Frustrating spins 1 on a ring of 6 with second-neighbour bonds

All 6 sites have spin s = 1. H = Σ J Sᵢ·Sⱼ over 12 bonds:
J = 1 on 1–2, 1–6, 2–3, 3–4, 4–5, 5–6
J = x on 1–3, 1–5, 2–4, 2–6, 3–5, 4–6
As x rises from 0, bound the first point x* at which the ground state's total spin changes.

Bounds are rounded outwards (lower ones down, upper ones up), and the intercepts and slopes of the states' lines are rounded up.

Write H = A + xB. For x ≤ 0, Lieb–Mattis applies to the sublattices {1,3,5} and {2,4,6}, of spins 3×1 = 3 and 3×1 = 3, so S = 0. Let E be the lowest energy with S = 0, and F that of the other 6 sectors. Certified diagonalization (<0.1 s) gives, at x = 0:
S | multiplets | energy ≥ | slope ⟨B⟩ ≤
0 | 15 | −8.618 | 5.193
1 | 36 | −7.897 | 5.242
2 | 40 | −6.462 | 5.303
3 | 29 | −4.299 | 5.566
The 3 sectors left out have energy ≥ −1.490.

Split B into solvable pieces, with S(…) summing spins:
  0.5 S(1,3,5)² ≥ 0; likewise S(2,4,6)²
Subtract the squares' s(s+1) terms, 3×2 = 6. So B ≥ −6. By Weyl, F ≥ −7.897 − 6x while E's state at x = 0 gives E ≤ −8.617 + 5.193x, so x* ≥ 0.72/11.193 ≥ 0.0643.

E and F are concave, so they lie above their chords and below their states' lines ⟨A⟩ + x⟨B⟩. The spin holds while one of E's lines is under F's chords, and has changed once one of F's lines is under E's chords.
x = 2: E ≥ −13.843 with line −3.557 − 5.142x, and F ≥ −12.3 (S = 1) with line −3.336 − 4.481x.
  −8.617 + 5.193x minus F's chord is −0.72 at 0 and 14.069 at 2, so x* ≥ 2×0.72/14.789 ≥ 0.097.
x = 1: E ≥ −9.001 with line −4.499 − 4.499x, and F ≥ −8.001 (S = 1) with line −3.999 − 4x.
  −8.617 + 5.193x minus F's chord is −0.72 at 0 and 4.577 at 1, so x* ≥ 1×0.72/5.297 ≥ 0.13.
x = 0.5: E ≥ −7.017 with line −5.944 − 2.142x, and F ≥ −6.181 (S = 1) with line −4.612 − 3.136x.
  [0, 0.5] is safe: at worst, where two of E's lines meet at 2.673/7.335, −6.724 < −6.647.
  [0.5, 1] is safe: at worst, where two of E's lines meet at 1.445/2.357, −7.257 < −6.593.
  [1, 2] is safe: at worst, at 1, −8.998 < −8.001.

So S = 0 for every x up to 2, and x* is larger, if it exists. Classical spins start to cant near 0.333. Further diagonalization finds a ground state with S = 0 at x = 3, 5 and 10.